Casimir bounds for a Heisenberg magnet in a field on a bow tie

Site i has spin sᵢ and spin vector Sᵢ (ħ = 1). Enclose the lowest eigenvalue E₀ of
  (a) H = S₁·S₂ + S₁·S₃ + S₂·S₃ + S₃·S₄ + S₃·S₅ + S₄·S₅ − (3/2)Σᵢ Sᵢᶻ, with all spins 1/2
  (b) H = 3S₁·S₂ + S₁·S₃ + S₂·S₃ + S₃·S₄ + S₃·S₅ + 3S₄·S₅ − (3/2)Σᵢ Sᵢᶻ, with all spins 1/2

Bounds are rounded outwards (lower ones down, upper ones up). Percentages come from the rounded numbers as printed.

(a) Giving each term its own lowest eigenvalue, E₀ ≥ −33/4. Larger blocks can do better, and the addition of angular momenta solves some of them.

If the spins of two groups of sites add up to p ≥ q, the scalar product of their spin vectors is at least −q(p + 1). Two groups of sites whose spins add up to p and q have, at total spin S, a scalar product of at least [S(S+1) − p(p+1) − q(q+1)]/2. When a block's field μ equals one of its allowed values of S, S(S+1)/2 − μS is least there. Allowing single bonds to take shares of the field, write H as the sum of the left sides in
  (1/2)(−S₂ᶻ) ≥ −1/4
  S₁·S₂ − (S₁ + S₂)ᶻ ≥ (2 − 2·(3/4))/2 − 1 = −3/4
  (1/2)S₁·S₃ ≥ −(1/2)·(1/2)·(3/2) = −3/8
  (1/2)[S₁·S₃ − (S₁ + S₃)ᶻ] ≥ (1/2)[(2 − 2·(3/4))/2 − 1] = −3/8
  S₂·S₃ ≥ −(1/2)·(3/2) = −3/4
  (1/2)S₃·S₄ ≥ −3/8
  (1/2)[S₃·S₄ − (S₃ + S₄)ᶻ] ≥ −3/8
  (1/2)S₃·S₅ ≥ −3/8
  (1/2)[S₃·S₅ − (S₃ + S₅)ᶻ] ≥ −3/8
  S₄·S₅ − (S₄ + S₅)ᶻ ≥ −3/4
The shared terms add up: −1/2 − 1 = −3/2 for S₂ᶻ, S₄ᶻ, S₅ᶻ; −1 − 1/2 = −3/2 for S₁ᶻ; 1/2 + 1/2 = 1 for S₁·S₃, S₃·S₄, S₃·S₅; −1/2 − 1/2 − 1/2 = −3/2 for S₃ᶻ. So E₀ ≥ −19/4 = −4.75.

Allowing stars (a site with some of its neighbours), write H as the sum of the left sides in
  S₁·S₂ − (S₁ + S₂)ᶻ ≥ −3/4
  (1/4)[S₁·S₃ − (S₁ + S₃)ᶻ] ≥ (1/4)[(2 − 2·(3/4))/2 − 1] = −3/16
  (1/4)[S₂·S₃ − (S₂ + S₃)ᶻ] ≥ −3/16
  (1/4)[S₃·S₄ − (S₃ + S₄)ᶻ] ≥ −3/16
  (1/4)[S₃·S₅ − (S₃ + S₅)ᶻ] ≥ −3/16
  S₄·S₅ − (S₄ + S₅)ᶻ ≥ −3/4
  (1/6)[S₃·(S₁ + S₂) − (3/2)(S₁ + S₂ + S₃)ᶻ] ≥ (1/6)[(15/4 − 3/4 − 2)/2 − 9/4] = −7/24
  (1/6)[S₃·(S₄ + S₅) − (3/2)(S₃ + S₄ + S₅)ᶻ] ≥ −7/24
  (7/12)S₃·(S₁ + S₂ + S₄ + S₅) ≥ −(7/12)·(1/2)·3 = −7/8
Here −1 − 1/4 − (1/6)·(3/2) = −3/2 for S₁ᶻ, S₂ᶻ; 1/4 + 1/6 + 7/12 = 1 for S₁·S₃, S₂·S₃, S₃·S₄, S₃·S₅; −1/4 − 1/4 − 1/4 − 1/4 − (1/6)·(3/2) − (1/6)·(3/2) = −3/2 for S₃ᶻ; −1/4 − 1 − (1/6)·(3/2) = −3/2 for S₄ᶻ, S₅ᶻ. So E₀ ≥ −89/24 ≥ −3.7084.

Over all pairs of a group with total spin S, Σ Sᵢ·Sⱼ = [S(S+1) − Σ sᵢ(sᵢ+1)]/2. Allowing fully connected groups, write H as the sum of the left sides in
  (3/5)[S₁·S₂ − (S₁ + S₂)ᶻ] ≥ (3/5)[(2 − 2·(3/4))/2 − 1] = −9/20
  (3/5)[S₄·S₅ − (S₄ + S₅)ᶻ] ≥ −9/20
  (12/25)S₃·(S₁ + S₂ + S₄ + S₅) ≥ −(12/25)·(1/2)·3 = −18/25
  (3/25)[S₃·(S₁ + S₂ + S₄ + S₅) − (5/2)(S₁ + S₂ + S₃ + S₄ + S₅)ᶻ] ≥ (3/25)[(35/4 − 3/4 − 6)/2 − 25/4] = −63/100
  (2/5)[S₁·S₂ + S₁·S₃ + S₂·S₃ − (3/2)(S₁ + S₂ + S₃)ᶻ] ≥ (2/5)[(15/4 − 3·(3/4))/2 − 9/4] = −3/5
  (2/5)[S₃·S₄ + S₃·S₅ + S₄·S₅ − (3/2)(S₃ + S₄ + S₅)ᶻ] ≥ −3/5
Here 3/5 + 2/5 = 1 for S₁·S₂, S₄·S₅; −3/5 − (3/25)·(5/2) − (2/5)·(3/2) = −3/2 for S₁ᶻ, S₂ᶻ, S₄ᶻ, S₅ᶻ; 12/25 + 3/25 + 2/5 = 1 for S₁·S₃, S₂·S₃, S₃·S₄, S₃·S₅; −(3/25)·(5/2) − (2/5)·(3/2) − (2/5)·(3/2) = −3/2 for S₃ᶻ. So E₀ ≥ −3.45.

For an upper bound, take the state with
  S₁ + S₂ + S₄ + S₅ (spin 2) and S₃ coupled to spin 3/2 up, with scalar product −3/2 and ⟨S₁ᶻ⟩ = ⟨S₂ᶻ⟩ = ⟨S₄ᶻ⟩ = ⟨S₅ᶻ⟩ = 9/20, ⟨S₃ᶻ⟩ = −3/10
In a group of sites at its largest spin p, Sᵢ acts as sᵢ/p times the group's spin, and an inner bond gives sᵢsⱼ. The moments follow from a rule: if spins p and q are coupled to total spin S with Sᶻ = S, the first has the mean z component [S(S+1) + p(p+1) − q(q+1)]/(2S + 2). This gives ⟨H⟩ = 1/4 − 3/8 − 3/8 − 3/8 − 3/8 + 1/4 − (3/2)·(3/2) = −13/4 = −3.25.

Hence −3.45 ≤ E₀ ≤ −3.25, a gap of 6.2% of the trial energy's depth below the spectrum's mean (at 0). Numerically (uncertified) E₀ ≈ −3.2500, so the lower bound has all of the slack.

(b) Term by term, E₀ ≥ −45/4.

Allowing single bonds to take shares of the field, write H as the sum of the left sides in
  (3/2)S₁·S₂ ≥ −(3/2)·(1/2)·(3/2) = −9/8
  (3/2)[S₁·S₂ − (S₁ + S₂)ᶻ] ≥ (3/2)[(2 − 2·(3/4))/2 − 1] = −9/8
  S₁·S₃ ≥ −3/4
  S₂·S₃ ≥ −3/4
  (1/4)S₃·S₄ ≥ −(1/4)·(1/2)·(3/2) = −3/16
  (3/4)[S₃·S₄ − (S₃ + S₄)ᶻ] ≥ (3/4)[(2 − 2·(3/4))/2 − 1] = −9/16
  (1/4)S₃·S₅ ≥ −3/16
  (3/4)[S₃·S₅ − (S₃ + S₅)ᶻ] ≥ −9/16
  (9/4)S₄·S₅ ≥ −(9/4)·(1/2)·(3/2) = −27/16
  (3/4)[S₄·S₅ − (S₄ + S₅)ᶻ] ≥ −9/16
Here 3/2 + 3/2 = 3 for S₁·S₂; 1/4 + 3/4 = 1 for S₃·S₄, S₃·S₅; −3/4 − 3/4 = −3/2 for S₃ᶻ, S₄ᶻ, S₅ᶻ; 9/4 + 3/4 = 3 for S₄·S₅. So E₀ ≥ −15/2 = −7.5.

Allowing stars, write H as the sum of the left sides in
  (1/2)S₁·S₂ ≥ −3/8
  (1/2)[S₁·S₂ − (S₁ + S₂)ᶻ] ≥ −3/8
  S₄·S₅ − (S₄ + S₅)ᶻ ≥ −3/4
  S₁·(S₂ + S₃) ≥ −(1/2)·2 = −1
  (1/3)S₂·(S₁ + S₃) ≥ −(1/3)·(1/2)·2 = −1/3
  (2/3)[S₂·(S₁ + S₃) − (3/2)(S₁ + S₂ + S₃)ᶻ] ≥ (2/3)[(15/4 − 3/4 − 2)/2 − 9/4] = −7/6
  (2/3)S₄·(S₃ + S₅) ≥ −(2/3)·(1/2)·2 = −2/3
  (1/3)[S₄·(S₃ + S₅) − (3/2)(S₃ + S₄ + S₅)ᶻ] ≥ (1/3)[(15/4 − 3/4 − 2)/2 − 9/4] = −7/12
  S₅·(S₃ + S₄) ≥ −1
Here 1/2 + 1/2 + 1 + 1/3 + 2/3 = 3 for S₁·S₂; −1/2 − (2/3)·(3/2) = −3/2 for S₁ᶻ, S₂ᶻ; 1 + 2/3 + 1/3 + 1 = 3 for S₄·S₅; −1 − (1/3)·(3/2) = −3/2 for S₄ᶻ, S₅ᶻ; 1/3 + 2/3 = 1 for S₂·S₃; −(2/3)·(3/2) − (1/3)·(3/2) = −3/2 for S₃ᶻ; 2/3 + 1/3 = 1 for S₃·S₄. So E₀ ≥ −25/4 = −6.25.

Allowing fully connected groups, write H as the sum of the left sides in
  (1/2)S₁·S₂ ≥ −3/8
  (3/2)[S₁·S₂ − (S₁ + S₂)ᶻ] ≥ −9/8
  2S₄·S₅ ≥ −2·(1/2)·(3/2) = −3/2
  S₁·S₂ + S₁·S₃ + S₂·S₃ ≥ (3/4 − 3·(3/4))/2 = −3/4
  S₃·S₄ + S₃·S₅ + S₄·S₅ − (3/2)(S₃ + S₄ + S₅)ᶻ ≥ (15/4 − 3·(3/4))/2 − 9/4 = −3/2
Here 1/2 + 3/2 + 1 = 3 for S₁·S₂; 2 + 1 = 3 for S₄·S₅; −1·(3/2) = −3/2 for S₃ᶻ, S₄ᶻ, S₅ᶻ. So E₀ ≥ −21/4 = −5.25.

For an upper bound, take the state with
  the singlets S₁·S₂ = S₄·S₅ = −3/4
  S₃ᶻ = 1/2
A bond between separate factors of the state gives ⟨Sᵢᶻ⟩⟨Sⱼᶻ⟩. This gives ⟨H⟩ = 3·(−3/4) + 3·(−3/4) − (3/2)·(1/2) = −21/4 = −5.25. The bounds meet, so E₀ = −21/4 = −5.25.